Proving the ground-state spin of a dimer of face-sharing t₂g ions with four electrons as the hopping varies

The cluster has six orbitals and four electrons, with model parameters in eV:
- ion A: orbitals a, e and e′ at ε = 0, with a raised by 0.3; U = 1.5, J = 0.3
- ion B: orbitals a, e and e′ at ε = −1, with a raised by 0.3; U = 1.5, J = 0.3
Each atom has Σ εᵢnᵢ + U Σ nᵢ↑nᵢ↓, plus Kanamori's (U − 5J/2)nᵢnⱼ − 2J Sᵢ·Sⱼ + J(c†ᵢ↑c†ᵢ↓cⱼ↓cⱼ↑ + h.c.) for each pair of its orbitals. The hopping −t Σσ (c†ᵢσ cⱼσ + h.c.) has t = 1 for A(a)–B(a); t = −0.25 for A(e)–B(e) and A(e′)–B(e′).

Let H(λ) be this Hamiltonian with every hopping multiplied by λ. E(S) is the finite model's lowest energy with four electrons and total spin S. Which spin is lowest at each point of 0.4 ≤ λ ≤ 1?

Lower bounds are rounded down, intervals where the spin is proved are rounded inwards, and those that contain a crossing outwards. Percentages come from the printed intervals.

Values on a grid prove nothing in between, but each E is a minimum of functions linear in λ, and so is concave. It therefore lies above the chord through any two lower bounds, between their points, and below the straight line ⟨H(λ)⟩ of any one trial state, whose slope is that state's hopping energy per unit λ. The lower bounds below come from verified Cholesky factorizations (the numbers of multiplets are 105 for S = 1 and 15 for S = 2; 0.2 s in all), and the lines from the lowest state at each point, rounded upwards.

λ | E(1) ≥ | line above E(1) | E(2) ≥ | line above E(2) | other spins ≥
0.4 | −1.1162 | −0.753 − 0.9079λ | −1.1635 | −0.7789 − 0.9611λ | −0.8534
0.6 | −1.3169 | −0.6658 − 1.0849λ | −1.3642 | −0.7427 − 1.0356λ | −0.9761
0.7 | −1.4287 | −0.6235 − 1.1501λ | −1.4689 | −0.7282 − 1.0579λ | −1.1159
0.76 | −1.5212 | −0.0096 − 1.9888λ | −1.5327 | −0.7202 − 1.0689λ | −1.2352
0.772 | −1.5452 | −0.0011 − 1.9999λ | −1.5456 | −0.7186 − 1.071λ | −1.2594
1 | −2.0206 | 0.134 − 2.1544λ | −1.7936 | −0.6909 − 1.1025λ | −1.7386

The lines above E(2) from λ = 0.4 and 0.6 meet at λ ≈ 0.4859, at a height of −1.2459. The nearest rival chord, under E(1), is at −1.2024 there and clears both ends too, so S = 2 on that whole interval. Between λ = 1 and 0.772, the chord under E(2) minus the line 0.134 − 2.1544λ above E(1) goes from 0.2268 to −0.0164032, which gives S = 1 from 1 down to 0.788. The points were chosen one at a time, each near the middle of a long stretch that was still open. Using every interval's chords and the lines from its two ends, they decide this much:

point added | proved | share of the range left open
0.4 and 1 | S = 2 on (0.4, 0.486); S = 1 on (0.795, 1) | 52%
0.6 | S = 2 on (0.4, 0.665); S = 1 on (0.791, 1) | 21%
0.7 | S = 2 on (0.4, 0.743); S = 1 on (0.789, 1) | 7.7%
0.76 | S = 2 on (0.4, 0.7712); S = 1 on (0.7729, 1) | 0.28%
0.772 | S = 2 on (0.4, 0.7722); S = 1 on (0.7727, 1) | 0.083%

The quintet and the triplet cross somewhere in 0.7722 ≤ λ ≤ 0.7727. At λ = 0.772 their lines' slopes are −1.071 and −1.9999, so raising λ favours the triplet.